# A lower bound on the energy of every unrestricted Hartree–Fock determinant with a given spin projection: 3 electrons in 3 orbitals of the ketenyl radical

The ketenyl radical (C₂HO, SMILES [CH]=C=O, with its heavy atoms numbered from the left). Bond lengths in Å: C1–C2 1.25. We keep 3 electrons in 3 localized ROHF/6-31G orbitals of the doublet, and freeze the other 18. Filled in the mean field: 1 = σ(C1–C2). Half filled: 2 = p(C1) − p(O). Empty: 3 = σ*(C1–C2).

H = Σ h_pq E_pq + ½ Σ (pq|rs) (E_pq E_rs − δ_qr E_ps), where E_pq = a†_p↑ a_q↑ + a†_p↓ a_q↓. It is defined by these rounded integrals, in units of 5 millihartree, with h_pq = h_qp and (pq|rs) = (qp|rs) = (rs|pq). Any others are zero.
h11 = −456, h22 = −266, h33 = −137, h13 = −5
(11|11) = 152, (11|22) = 96, (11|33) = 144, (22|22) = 89, (22|33) = 97, (33|33) = 148
(12|12) = 11, (13|13) = 29, (23|23) = 6
(11|13) = −2, (22|13) = 9
(12|23) = 4

Proved bounds are rounded outwards, and the gaps between them come from the printed numbers. Means, estimates and other approximate numbers below are rounded one at a time, so a list of them can miss its exact total in the last digit, and one that shows as zero may just be small.

Let E be the lowest energy of any single determinant with two up and one down electron, whose orbitals are real combinations of these and may differ between the spins. A self-consistent field calculation finds only a stationary point. The aim is to prove how far below it the global minimum can be.

## The energy as a quadratic polynomial

A determinant is described by a density matrix γ for each spin, which is symmetric, has γ² = γ, and has the number of electrons as its trace. The mean-field determinant |2↑0⟩ has the energy −845. If δ↑ and δ↓ are the changes in γ from it, and δ is their sum, the energy changes by exactly
Σ_σ tr F_σ δ_σ + ½ Σ (pq|rs) δ_pq δ_rs − ½ Σ_σ Σ (pr|qs) δ_σpq δ_σrs.
Its Fock matrix F_σpq = h_pq + Σ (pq|rs)(γ↑ + γ↓)_rs − Σ (pr|qs) γ_σrs is
for spin up: F11 = −219, F22 = −85, F33 = 213, F13 = −2
for spin down: F11 = −208, F22 = 4, F33 = 219, F13 = 2
The exchange term makes this polynomial non-convex. But we may add Σ_σ tr Λ_σ (γ_σ² − γ_σ) for any symmetric matrices Λ, as that is zero for every determinant. It adds tr Λ δ² to the quadratic part. If that makes it positive definite, completing the square gives a lower bound. We settle for the first such bound that comes within 2 millihartree of our upper bound, if one does.

## The natural multipliers

To cancel the linear terms among the filled orbitals and among the empty ones, take Λ = γ (μ − F) γ + (1 − γ)(F − μ)(1 − γ), where μ is free because the trace of δ_σ is zero. That leaves only the elements of F between filled and empty orbitals, which vanish at a stationary point. Choose μ to make the quadratic part as positive as possible:
for spin up, μ = 111: Λ11 = 330, Λ22 = 196, Λ33 = 102
for spin down, μ = −93: Λ11 = 115, Λ22 = 97, Λ33 = 312

Two kinds of change are most likely to make the quadratic part negative, because they move the two spins oppositely and so cost no Coulomb energy. Let Δ = F_aa − F_ii, averaged over the spins that move. Rotating a filled orbital i towards an empty one a, with δ↑_ia = −δ↓_ia = x, gives 2x² (Δ − (ii|aa) − (ia|ia)). Moving occupation, with δ↑_aa = −δ↑_ii = −δ↓_aa = δ↓_ii = x, gives 2x² (Δ − ½ (ii|ii) − ½ (aa|aa) + (ia|ia)). When only one spin can move, either kind gives x² (Δ − (ii|aa) + (ia|ia)).

| i → a | Δ | bracket for rotating | bracket for moving occupation |
| --- | --- | --- | --- |
| 1 → 2, down only | 212 | 127 | 127 |
| 1 → 3 | 429.5 | 256.5 | 308.5 |
| 2 → 3, up only | 298 | 207 | 207 |

An exact Cholesky factorization shows that the quadratic part is positive definite on traceless δ↑ and δ↓. Its lowest eigenvalue, for tr δ↑² + tr δ↓² = 1, is about 61. Completing the square on the linear terms that remain puts the polynomial's minimum at most 0.04 below −845, so E ≥ −845.04.

Going downhill numerically from 40 random starts gets only about 0.031 below the mean field, so we keep the mean-field determinant.

## What correlation adds

Let E′ be the lowest energy of any state of 3 electrons.

H is small enough to diagonalize numerically, so we use the ground state and its energy to choose a short trial state, allowing up to six configurations and 20 determinants in all. For an upper bound, mix these configurations, where |2↑0⟩ means a†_1↑ a†_1↓ a†_2↑ acting on the vacuum, and so on:
φ1 = |2↑0⟩
φ2 = |0↑2⟩
The determinant |2↑0⟩ has the energy −2·456 − 266 + 152 + 2·96 − 11 = −845. By the Slater–Condon rules, the lower triangle of ⟨φi|H + 845|φj⟩ is
φ1: 0
φ2: 29, 641
Take ψ′ = 20 φ1 − φ2. Then ⟨ψ′|H + 845|ψ′⟩ = −519 and ⟨ψ′|ψ′⟩ = 401, so E′ ≤ −845 − 519/401 ≤ −846.29.

So no such determinant comes within 1.25 of the true energy.

## Result

So −845.04 ≤ E ≤ −845.00 is proved for this Hamiltonian. No such determinant is more than 0.04 below the mean-field one.

# The same method for one C–C σ bond and one unpaired electron of the ketenyl radical with its C1–C2 bond stretched to 1.65 Å

The ketenyl radical (C₂HO, SMILES [CH]=C=O, with its heavy atoms numbered from the left), with its C1–C2 bond stretched from 1.25 to 1.65 Å. We keep 3 electrons in 3 localized ROHF/6-31G orbitals of the doublet, and freeze the other 18. Filled in the mean field: 1 = σ(C1–C2). Half filled: 2 = p(C1). Empty: 3 = σ*(C1–C2).

H = Σ h_pq E_pq + ½ Σ (pq|rs) (E_pq E_rs − δ_qr E_ps), where E_pq = a†_p↑ a_q↑ + a†_p↓ a_q↓. It is defined by these rounded integrals, in units of 5 millihartree, with h_pq = h_qp and (pq|rs) = (qp|rs) = (rs|pq). Any others are zero.
h11 = −375, h22 = −242, h33 = −225, h13 = −8
(11|11) = 127, (11|22) = 85, (11|33) = 124, (22|22) = 99, (22|33) = 97, (33|33) = 135
(12|12) = 8, (13|13) = 31, (23|23) = 7
(11|13) = −7, (22|13) = 17, (33|13) = 7
(12|23) = 5

Let E be the lowest energy of any single determinant with two up and one down electron, whose orbitals are real combinations of these and may differ between the spins.

## The energy as a quadratic polynomial

The mean-field determinant |2↑0⟩ has the energy −703.
Its Fock matrix F_σpq = h_pq + Σ (pq|rs)(γ↑ + γ↓)_rs − Σ (pr|qs) γ_σrs is
for spin up: F11 = −171, F22 = −80, F33 = 82, F13 = −3
for spin down: F11 = −163, F22 = 19, F33 = 89, F13 = 2

## The natural multipliers

Choose μ to make the quadratic part as positive as possible:
for spin up, μ = 3: Λ11 = 174, Λ22 = 83, Λ33 = 79
for spin down, μ = −90: Λ11 = 73, Λ22 = 109, Λ33 = 179

| i → a | Δ | bracket for rotating | bracket for moving occupation |
| --- | --- | --- | --- |
| 1 → 2, down only | 182 | 105 | 105 |
| 1 → 3 | 252.5 | 97.5 | 152.5 |
| 2 → 3, up only | 162 | 72 | 72 |

An exact Cholesky factorization shows that the quadratic part is positive definite on traceless δ↑ and δ↓. Its lowest eigenvalue, for tr δ↑² + tr δ↓² = 1, is about 31. Completing the square on the linear terms that remain puts the polynomial's minimum at most 0.14 below −703, so E ≥ −703.14.

Going downhill numerically from 40 random starts gets only about 0.13 below the mean field, so we keep the mean-field determinant.

## What correlation adds

Let E′ be the lowest energy of any state of 3 electrons.

H is small enough to diagonalize numerically, so we use the ground state and its energy to choose a short trial state, allowing up to six configurations and 20 determinants in all. For an upper bound, mix these configurations, where |2↑0⟩ means a†_1↑ a†_1↓ a†_2↑ acting on the vacuum, and so on:
φ1 = |2↑0⟩
φ2 = |0↑2⟩
φ3 = |↑↓↑⟩ − |↓↑↑⟩
The determinant |2↑0⟩ has the energy −2·375 − 242 + 127 + 2·85 − 8 = −703. By the Slater–Condon rules, the lower triangle of ⟨φi|H + 703|φj⟩ is
φ1: 0
φ2: 31, 333
φ3: 8, −21, 312
Take ψ′ = 50 φ1 − 5 φ2 − 2 φ3. Then ⟨ψ′|H + 703|ψ′⟩ = −7947 and ⟨ψ′|ψ′⟩ = 2533, so E′ ≤ −703 − 7947/2533 ≤ −706.13.

So no such determinant comes within 2.99 of the true energy.

## Result

So −703.14 ≤ E ≤ −703.00 is proved for this Hamiltonian. No such determinant is more than 0.14 below the mean-field one.

# The same method for one C–C σ bond and one unpaired electron of the ketenyl radical with its C1–C2 bond stretched to 2.25 Å

The ketenyl radical (C₂HO, SMILES [CH]=C=O, with its heavy atoms numbered from the left), with its C1–C2 bond stretched from 1.25 to 2.25 Å. We keep 3 electrons in 3 localized ROHF/6-31G orbitals of the doublet, and freeze the other 18. Filled in the mean field: 1 = σ(C1–C2). Half filled: 2 = p(C1). Empty: 3 = σ*(C1–C2).

H = Σ h_pq E_pq + ½ Σ (pq|rs) (E_pq E_rs − δ_qr E_ps), where E_pq = a†_p↑ a_q↑ + a†_p↓ a_q↓. It is defined by these rounded integrals, in units of 5 millihartree, with h_pq = h_qp and (pq|rs) = (qp|rs) = (rs|pq). Any others are zero.
h11 = −313, h22 = −190, h33 = −213, h13 = 4
(11|11) = 121, (11|22) = 58, (11|33) = 83, (22|22) = 110, (22|33) = 104, (33|33) = 133
(12|12) = 2, (13|13) = 16, (23|23) = 8
(11|13) = −18, (22|13) = 16, (33|13) = 17
(12|23) = 3

Let E be the lowest energy of any single determinant with two up and one down electron, whose orbitals are real combinations of these and may differ between the spins.

## The energy as a quadratic polynomial

The mean-field determinant |2↑0⟩ has the energy −581.
Its Fock matrix F_σpq = h_pq + Σ (pq|rs)(γ↑ + γ↓)_rs − Σ (pr|qs) γ_σrs is
for spin up: F11 = −136, F22 = −76, F33 = 33, F13 = −1
for spin down: F11 = −134, F22 = 34, F33 = 41, F13 = 2

## The natural multipliers

Choose μ to make the quadratic part as positive as possible:
for spin up, μ = −26: Λ11 = 110, Λ22 = 50, Λ33 = 59
for spin down, μ = −138: Λ11 = −4, Λ22 = 172, Λ33 = 179

| i → a | Δ | bracket for rotating | bracket for moving occupation |
| --- | --- | --- | --- |
| 1 → 2, down only | 168 | 112 | 112 |
| 1 → 3 | 172 | 73 | 61 |
| 2 → 3, up only | 109 | 13 | 13 |

An exact Cholesky factorization shows that the quadratic part is positive definite on traceless δ↑ and δ↓. Its lowest eigenvalue, for tr δ↑² + tr δ↓² = 1, is about 4.5. Completing the square on the linear terms that remain puts the polynomial's minimum at most 0.14 below −581, so E ≥ −581.14.

Going downhill numerically from 40 random starts gets only about 0.064 below the mean field, so we keep the mean-field determinant.

## What correlation adds

Let E′ be the lowest energy of any state of 3 electrons.

H is small enough to diagonalize numerically, so we use the ground state and its energy to choose a short trial state, allowing up to six configurations and 20 determinants in all. For an upper bound, mix these configurations, where |2↑0⟩ means a†_1↑ a†_1↓ a†_2↑ acting on the vacuum, and so on:
φ1 = |2↑0⟩
φ2 = |0↑2⟩
φ3 = |↑↓↑⟩ − |↓↑↑⟩
The determinant |2↑0⟩ has the energy −2·313 − 190 + 121 + 2·58 − 2 = −581. By the Slater–Condon rules, the lower triangle of ⟨φi|H + 581|φj⟩ is
φ1: 0
φ2: 16, 298
φ3: 4, −40, 200
Take ψ′ = 50 φ1 − 3 φ2 − 2 φ3. Then ⟨ψ′|H + 581|ψ′⟩ = −2598 and ⟨ψ′|ψ′⟩ = 2517, so E′ ≤ −581 − 2598/2517 ≤ −582.03.

So no such determinant comes within 0.89 of the true energy.

## Result

So −581.14 ≤ E ≤ −581.00 is proved for this Hamiltonian. No such determinant is more than 0.14 below the mean-field one.

# The same method for 3 electrons in 3 orbitals of the vinoxy radical with its C1–H5 bond stretched to 1.40 Å

The vinoxy radical (C₂H₃O, SMILES [CH2]C=O, with its heavy atoms numbered from the left), with its C1–H5 bond stretched from 1.07 to 1.40 Å. We keep 3 electrons in 3 localized ROHF/cc-pVDZ orbitals of the doublet, and freeze the other 20. Filled in the mean field: 1 = σ(C1–H5). Half filled: 2 = p(C1) − p(O). Empty: 3 = σ*(C1–H5).

H = Σ h_pq E_pq + ½ Σ (pq|rs) (E_pq E_rs − δ_qr E_ps), where E_pq = a†_p↑ a_q↑ + a†_p↓ a_q↓. It is defined by these rounded integrals, in units of 10 millihartree, with h_pq = h_qp and (pq|rs) = (qp|rs) = (rs|pq). Any others are zero.
h11 = −158, h22 = −118, h33 = −104, h13 = −10
(11|11) = 60, (11|22) = 40, (11|33) = 57, (22|22) = 48, (22|33) = 40, (33|33) = 59
(12|12) = 3, (13|13) = 16, (23|23) = 2
(11|13) = 1, (22|13) = 11
(12|23) = 2

Let E be the lowest energy of any single determinant with two up and one down electron, whose orbitals are real combinations of these and may differ between the spins.

## The energy as a quadratic polynomial

The mean-field determinant |2↑0⟩ has the energy −297.
Its Fock matrix F_σpq = h_pq + Σ (pq|rs)(γ↑ + γ↓)_rs − Σ (pr|qs) γ_σrs is
for spin up: F11 = −61, F22 = −41, F33 = 32
for spin down: F11 = −58, F22 = 7, F33 = 34, F13 = 2

## The natural multipliers

Choose μ to make the quadratic part as positive as possible:
for spin up, μ = 3: Λ11 = 64, Λ22 = 44, Λ33 = 29
for spin down, μ = −31: Λ11 = 27, Λ22 = 38, Λ33 = 65

| i → a | Δ | bracket for rotating | bracket for moving occupation |
| --- | --- | --- | --- |
| 1 → 2, down only | 65 | 28 | 28 |
| 1 → 3 | 92.5 | 19.5 | 49 |
| 2 → 3, up only | 73 | 35 | 35 |

An exact Cholesky factorization shows that the quadratic part is positive definite on traceless δ↑ and δ↓. Its lowest eigenvalue, for tr δ↑² + tr δ↓² = 1, is about 8.7. Completing the square on the linear terms that remain puts the polynomial's minimum at most 0.14 below −297, so E ≥ −297.14.

## A lower determinant

Going downhill numerically from 40 random starts, and keeping the lowest result, leads to these orbitals, as unnormalized combinations of orbitals 1 to 3:
for spin up: (1, 0, 0.04) and (0, 1, 0)
for spin down: (1, 0, −0.06)
Its occupations are about (1.99, 1.00, 0.01), and its mean of S² is about 0.76. Evaluating its energy exactly gives E ≤ −297.12, which is about 0.12 below the mean field.

## What correlation adds

Let E′ be the lowest energy of any state of 3 electrons.

H is small enough to diagonalize numerically, so we use the ground state and its energy to choose a short trial state, allowing up to six configurations and 20 determinants in all. For an upper bound, mix these configurations, where |2↑0⟩ means a†_1↑ a†_1↓ a†_2↑ acting on the vacuum, and so on:
φ1 = |2↑0⟩
φ2 = |0↑2⟩
The determinant |2↑0⟩ has the energy −2·158 − 118 + 60 + 2·40 − 3 = −297. By the Slater–Condon rules, the lower triangle of ⟨φi|H + 297|φj⟩ is
φ1: 0
φ2: 16, 108
Take ψ′ = 20 φ1 − 3 φ2. Then ⟨ψ′|H + 297|ψ′⟩ = −948 and ⟨ψ′|ψ′⟩ = 409, so E′ ≤ −297 − 948/409 ≤ −299.31.

So no such determinant comes within 2.17 of the true energy.

## Result

So −297.14 ≤ E ≤ −297.12 is proved for this Hamiltonian. No such determinant is more than 0.02 below the one that was found.

# The same method for 3 electrons in 3 orbitals of the vinoxy radical with its C1–H5 bond stretched to 1.95 Å

The vinoxy radical (C₂H₃O, SMILES [CH2]C=O, with its heavy atoms numbered from the left), with its C1–H5 bond stretched from 1.07 to 1.95 Å. We keep 3 electrons in 3 localized ROHF/cc-pVDZ orbitals of the doublet, and freeze the other 20. Filled in the mean field: 1 = σ(C1–H5). Half filled: 2 = p(C1) − p(O). Empty: 3 = σ*(C1–H5).

H = Σ h_pq E_pq + ½ Σ (pq|rs) (E_pq E_rs − δ_qr E_ps), where E_pq = a†_p↑ a_q↑ + a†_p↓ a_q↓. It is defined by these rounded integrals, in units of 10 millihartree, with h_pq = h_qp and (pq|rs) = (qp|rs) = (rs|pq). Any others are zero.
h11 = −128, h22 = −110, h33 = −105, h13 = −12
(11|11) = 48, (11|22) = 35, (11|33) = 48, (22|22) = 49, (22|33) = 37, (33|33) = 52
(12|12) = 2, (13|13) = 16, (23|23) = 2
(22|13) = 12
(12|23) = 2

Let E be the lowest energy of any single determinant with two up and one down electron, whose orbitals are real combinations of these and may differ between the spins.

## The energy as a quadratic polynomial

The mean-field determinant |2↑0⟩ has the energy −250.
Its Fock matrix F_σpq = h_pq + Σ (pq|rs)(γ↑ + γ↓)_rs − Σ (pr|qs) γ_σrs is
for spin up: F11 = −47, F22 = −42, F33 = 10, F13 = −2
for spin down: F11 = −45, F22 = 7, F33 = 12

## The natural multipliers

Choose μ to make the quadratic part as positive as possible:
for spin up, μ = −2: Λ11 = 45, Λ22 = 40, Λ33 = 12
for spin down, μ = −35: Λ11 = 10, Λ22 = 42, Λ33 = 47

| i → a | Δ | bracket for rotating | bracket for moving occupation |
| --- | --- | --- | --- |
| 1 → 2, down only | 52 | 19 | 19 |
| 1 → 3 | 57 | −7 | 23 |
| 2 → 3, up only | 52 | 17 | 17 |

Here the quadratic part isn't positive. Its lowest eigenvalue, for tr δ↑² + tr δ↓² = 1, is about −3.7. For example, with the nonzero elements
δ↑13 = −1, δ↓13 = 1
it is −14. Either there is a lower determinant, or these multipliers are too weak to show that there isn't.

## A lower determinant

Going downhill numerically from 40 random starts, and keeping the lowest result, leads to these orbitals, as unnormalized combinations of orbitals 1 to 3:
for spin up: (1, 0, 0.41) and (0, 1, 0)
for spin down: (1, 0, −0.38)
Its occupations are about (1.73, 1.00, 0.27), and its mean of S² is about 1.22. Evaluating its energy exactly gives E ≤ −252.03, which is about 2.03 below the mean field.

Its Fock matrix, which the working uses unrounded, has these elements, apart from any that round to zero:
for spin up: F11 = −42.4, F22 = −42.4, F33 = 5.9, F13 = −23.9
for spin down: F11 = −41, F22 = 9.3, F33 = 8.5, F13 = 21.9

Use the same rule for Λ, about this determinant. Choose μ to make the quadratic part as positive as possible, and round:
for spin up, μ = −19: Λ11 = 33.4, Λ22 = 23.4, Λ33 = 34.5, Λ13 = −0.5
for spin down, μ = −16: Λ11 = 33.2, Λ22 = 25.3, Λ33 = 32.9, Λ13 = −0.1

An exact Cholesky factorization shows that the quadratic part is positive definite on traceless δ↑ and δ↓. Its lowest eigenvalue, for tr δ↑² + tr δ↓² = 1, is about 0.44. Completing the square on the linear terms that remain puts the polynomial's minimum at most 0.01 below −252.03, so E ≥ −252.04.

## What correlation adds

Let E′ be the lowest energy of any state of 3 electrons.

H is small enough to diagonalize numerically, so we use the ground state and its energy to choose a short trial state, allowing up to six configurations and 20 determinants in all. For an upper bound, mix these configurations, where |2↑0⟩ means a†_1↑ a†_1↓ a†_2↑ acting on the vacuum, and so on:
φ1 = |2↑0⟩
φ2 = |0↑2⟩
φ3 = |↑↑↓⟩ − 2|↑↓↑⟩ + |↓↑↑⟩
The determinant |2↑0⟩ has the energy −2·128 − 110 + 48 + 2·35 − 2 = −250. By the Slater–Condon rules, the lower triangle of ⟨φi|H + 250|φj⟩ is
φ1: 0
φ2: 16, 54
φ3: −6, 6, 78
Take ψ′ = 50 φ1 − 14 φ2 + 4 φ3. Then ⟨ψ′|H + 250|ψ′⟩ = −13640 and ⟨ψ′|ψ′⟩ = 2792, so E′ ≤ −250 − 13640/2792 ≤ −254.88.

So no such determinant comes within 2.84 of the true energy.

## Result

So −252.04 ≤ E ≤ −252.03 is proved for this Hamiltonian. No such determinant is more than 0.01 below the one that was found.

# The same method for 6 electrons in 4 orbitals of nitrosyl chloride with its N–Cl bond stretched to 3.95 Å

Nitrosyl chloride (ClNO, SMILES O=NCl), with its N–Cl bond stretched from 1.79 to 3.95 Å. Bond lengths in Å: O–N 1.16. We keep 6 electrons in 4 localized RHF/cc-pVDZ orbitals, and freeze the other 26. Filled in the mean field: 1 = π(O–N), 2 = p(Cl), 3 = σ(N–Cl). Empty: 4 = σ*(O–N–Cl).

H = Σ h_pq E_pq + ½ Σ (pq|rs) (E_pq E_rs − δ_qr E_ps), where E_pq = a†_p↑ a_q↑ + a†_p↓ a_q↓. It is defined by these rounded integrals, in units of 5 millihartree, with h_pq = h_qp and (pq|rs) = (qp|rs) = (rs|pq). Any others are zero.
h11 = −424, h22 = −371, h33 = −365, h44 = −350, h13 = 3, h14 = −6, h34 = 13
(11|11) = 129, (11|22) = 25, (11|33) = 41, (11|44) = 97, (22|22) = 103, (22|33) = 77, (22|44) = 39, (33|33) = 78, (33|44) = 54, (44|44) = 95
(13|13) = 6, (14|14) = 28, (23|23) = 4, (24|24) = 1, (34|34) = 26
(11|13) = −1, (11|14) = 21, (11|34) = 31, (22|13) = 5, (22|14) = −4, (22|34) = −26, (33|13) = 2, (33|14) = −7, (33|34) = −16, (44|13) = −7, (44|14) = −4, (44|34) = 25
(13|14) = 11, (13|34) = −7, (14|34) = −2, (23|24) = −2

Let E be the lowest energy of any single determinant with three up and three down electrons, whose orbitals are real combinations of these and may differ between the spins.

## The energy as a quadratic polynomial

The mean-field determinant |2220⟩ has the energy −1458.
Its Fock matrix F_σpq = h_pq + Σ (pq|rs)(γ↑ + γ↓)_rs − Σ (pr|qs) γ_σrs is
for both spins: F11 = −169, F22 = −68, F33 = −61, F44 = −25, F13 = 14, F34 = −2

## The natural multipliers

Choose μ to make the quadratic part as positive as possible:
for both spins, μ = −55: Λ11 = 114, Λ22 = 13, Λ33 = 6, Λ44 = 30, Λ13 = −14

| i → a | Δ | bracket for rotating | bracket for moving occupation |
| --- | --- | --- | --- |
| 1 → 4 | 144 | 19 | 60 |
| 2 → 4 | 43 | 3 | −55 |
| 3 → 4 | 36 | −44 | −24.5 |

Here the quadratic part isn't positive. Its lowest eigenvalue, for tr δ↑² + tr δ↓² = 1, is about −41. For example, with the nonzero elements
δ↑22 = −1, δ↑33 = −1, δ↑44 = 2, δ↑34 = 1, δ↓22 = 1, δ↓33 = 1, δ↓44 = −2, δ↓34 = −1
it is −543. Either there is a lower determinant, or these multipliers are too weak to show that there isn't.

## A lower determinant

Going downhill numerically from 40 random starts, and keeping the lowest result, leads to these orbitals, as unnormalized combinations of orbitals 1 to 4:
for spin up: (1, 0, 0, 0), (0, 1, 0, 0) and (0, 0, 1, −0.44)
for spin down: (1, 0, 0, 0.18), (0, 1, 0, 0) and (0, 0, 1, 1.57)
Its occupations are about (1.99, 2.00, 1.13, 0.88), and its mean of S² is about 0.98. Evaluating its energy exactly gives E ≤ −1477.63, which is about 19.63 below the mean field.

Its Fock matrix, which the working uses unrounded, has these elements, apart from any that round to zero:
for spin up: F11 = −108.9, F22 = −107.2, F33 = −88.7, F44 = 22.5, F13 = 0.7, F14 = −0.7, F34 = 61.4
for spin down: F11 = −140.2, F22 = −102.3, F33 = −33.4, F44 = −56.3, F13 = 15.9, F14 = 2.3, F34 = −27

With the same rule for Λ about this determinant, the best choice is μ = −11 for spin up and μ = −44 for spin down.

The quadratic part's lowest eigenvalue is then about −13, which isn't enough.

## Using the limits on the occupations

So far nothing says directly that each occupation lies between 0 and 1. The term (pp|pp) δ↑_pp δ↓_pp can then be negative even for a filled or an empty orbital, by taking one spin's occupation outside that range. But γ↑_pp γ↓_pp and (1 − γ↑_pp)(1 − γ↓_pp) are nonnegative, so we may subtract multiples of them, which cancels part of that term. Tuning for the most positive quadratic part, with a penalty on large multiples, and then rounding, subtract
18(1 − γ↑33)(1 − γ↓33) + 99 γ↑44 γ↓44

With the same rule for Λ about this determinant, the best choice is μ = 7 for spin up and μ = −46 for spin down.

The quadratic part's lowest eigenvalue is then about −8.1, which isn't enough.

## Tuning all the multipliers

Large enough multipliers always make the quadratic part positive, but they leave a linear term, and completing the square then costs something. Tuning all the multipliers numerically for the best bound, with a safety margin so that the quadratic part stays positive when they are rounded, gives
for spin up: Λ11 = 107.3, Λ22 = 43.9, Λ33 = 61.4, Λ44 = 55.9, Λ13 = −7.1, Λ14 = −3.8, Λ34 = 9.6
for spin down: Λ11 = 101.8, Λ22 = 45.4, Λ33 = 60.7, Λ44 = 57, Λ13 = −8.2, Λ14 = −3.4, Λ34 = 8.4
and, in place of any earlier ones, the nonnegative products to subtract are 180.2(1 − γ↑11)(1 − γ↓11) + 37.9(1 − γ↑22)(1 − γ↓22).

An exact Cholesky factorization shows that the quadratic part is positive definite on traceless δ↑ and δ↓. Its lowest eigenvalue, for tr δ↑² + tr δ↓² = 1, is about 0.31. Completing the square on the linear terms that remain puts the polynomial's minimum at most 10.52 below −1477.63, so E ≥ −1488.15.

That leaves room for a lower determinant, so we try 260 more random starts, but they do no better than the first 40.

## Result

So −1488.15 ≤ E ≤ −1477.63 is proved for this Hamiltonian. No such determinant is more than 10.52 below the one that was found.